Frustrating spins 5/2 on a 6-site fragment of the face-centred cubic lattice

All 6 sites have spin s = 5/2. H = Σ J Sᵢ·Sⱼ over 7 bonds:
J = 2 on 1–6, 2–6
J = 1 on 1–3, 2–3, 3–4, 3–5
J = x on 3–6
As x rises from 0, bound the first point x* at which the ground state's total spin changes.

Bounds are rounded outwards (lower ones down, upper ones up), and the intercepts and slopes of the states' lines are rounded up. Percentages come from the printed bounds.

Write H = A + xB. For x ≤ 0, Lieb–Mattis applies to the sublattices {1,2,4,5} and {3,6}, of spins 4×5/2 = 10 and 2×5/2 = 5, so S = 5. Let E be the lowest energy with S = 5, and F that of the other 15 sectors. Certified diagonalization (0.6 s) gives, at x = 0:
S | multiplets | energy ≥ | slope ⟨B⟩ ≤
1 | 315 | −47.216 | 6.093
2 | 475 | −49.556 | 6.000
3 | 575 | −51.946 | 5.933
4 | 609 | −54.365 | 5.881
5 | 581 | −56.802 | 5.838
6 | 505 | −51.527 | 5.808
7 | 405 | −45.129 | 5.890
8 | 300 | −37.601 | 6.007
The 8 sectors left out have energy ≥ −45.001.

Split B into solvable pieces:
  S₃·S₆ ≥ −(5/2)×(5/2 + 1) = −8.75
So B ≥ −8.75. By Weyl, F ≥ −54.365 − 8.75x while E's state at x = 0 gives E ≤ −56.801 + 5.838x, so x* ≥ 2.436/14.588 ≥ 0.166.

E and F are concave, so they lie above their chords and below their states' lines ⟨A⟩ + x⟨B⟩. The spin holds while one of E's lines is under F's chords, and has changed once one of F's lines is under E's chords. A coarse scan first finds the spin changed at x = 3, so start there.
x = 3: E ≥ −51.474 with line −36.032 − 5.147x, and F ≥ −51.698 (S = 4) with line −34.912 − 5.594x.
  −56.801 + 5.838x minus F's chord is −2.436 at 0 and 12.411 at 3, so x* ≥ 3×2.436/14.847 ≥ 0.49.
  −34.912 − 5.594x minus E's chord is 21.89 at 0 and −0.22 at 3, so x* ≤ 3×21.89/22.11 ≤ 2.98.
x = 2: E ≥ −48.176 with line −47.449 − 0.362x, and F ≥ −47.552 (S = 4) with line −43.577 − 1.987x.
  −56.801 + 5.838x minus F's chord is −2.436 at 0 and 2.427 at 2, so x* ≥ 2×2.436/4.863 ≥ 1.00.
  −34.912 − 5.594x minus E's chord is 2.076 at 2 and −0.22 at 3, so x* ≤ 2 + 1×2.076/2.296 ≤ 2.91.
x = 1.5: E ≥ −49.038 with line −54.284 + 3.499x, and F ≥ −47.392 (S = 4) with line −49.461 + 1.38x.
  [0, 1.5] is safe: at worst, where two of E's lines meet at 2.517/2.339, −50.518 < −49.363.
  [1.5, 2] is safe: at worst, where two of E's lines meet at 6.835/3.861, −48.089 < −47.479.
  −47.449 − 0.362x minus F's chord is −0.621 at 2 and 3.163 at 3, so x* ≥ 2 + 1×0.621/3.784 ≥ 2.16.
x = 2.5: E ≥ −49.252 with line −40.323 − 3.571x, and F ≥ −49.187 (S = 4) with line −38.377 − 4.323x.
  −47.449 − 0.362x minus F's chord is −0.621 at 2 and 0.833 at 2.5, so x* ≥ 2 + 0.5×0.621/1.454 ≥ 2.21.
  −34.912 − 5.594x minus E's chord is 0.355 at 2.5 and −0.22 at 3, so x* ≤ 2.5 + 0.5×0.355/0.575 ≤ 2.81.
x = 2.4: E ≥ −48.9173 with line −41.4728 − 3.1018x, and F ≥ −48.7719 (S = 4) with line −39.2634 − 3.9618x.
  [2, 2.4] is safe: at worst, where two of E's lines meet at 5.9762/2.7398, −48.238 < −48.105.
  [2.4, 2.5] is safe: at worst, at 2.5, −49.250 < −49.187.
  −40.323 − 3.571x minus F's chord is −0.0635 at 2.5 and 0.662 at 3, so x* ≥ 2.5 + 0.5×0.0635/0.7255 ≥ 2.54.
x = 2.7: E ≥ −50.045 with line −38.3604 − 4.3275x, and F ≥ −50.1139 (S = 4) with line −36.8172 − 4.9246x.
  −40.323 − 3.571x minus F's chord is −0.0635 at 2.5 and 0.1492 at 2.7, so x* ≥ 2.5 + 0.2×0.0635/0.2127 ≥ 2.559.
  −36.8172 − 4.9246x minus E's chord is 0.1233 at 2.5 and −0.06862 at 2.7, so x* ≤ 2.5 + 0.2×0.1233/0.19192 ≤ 2.629.
x = 2.6: E ≥ −49.6294 with line −39.2922 − 3.9758x, and F ≥ −49.6352 (S = 4) with line −37.5645 − 4.6425x.
  −39.2922 − 3.9758x minus F's chord is −0.0447 at 2.5 and 0.00592 at 2.6, so x* ≥ 2.5 + 0.1×0.0447/0.05062 ≥ 2.5883.
  −37.5645 − 4.6425x minus E's chord is 0.08125 at 2.5 and −0.0056 at 2.6, so x* ≤ 2.5 + 0.1×0.08125/0.08685 ≤ 2.5936.

So 2.5883 ≤ x* ≤ 2.5936. The width is 0.20% of the lower end, and Weyl's bound reached 6.4% of that end. Classical spins start to cant near 1.33. Further diagonalization finds a ground state with S = 4 at x = 2.6 and 3; S = 0 at x = 5 and 10.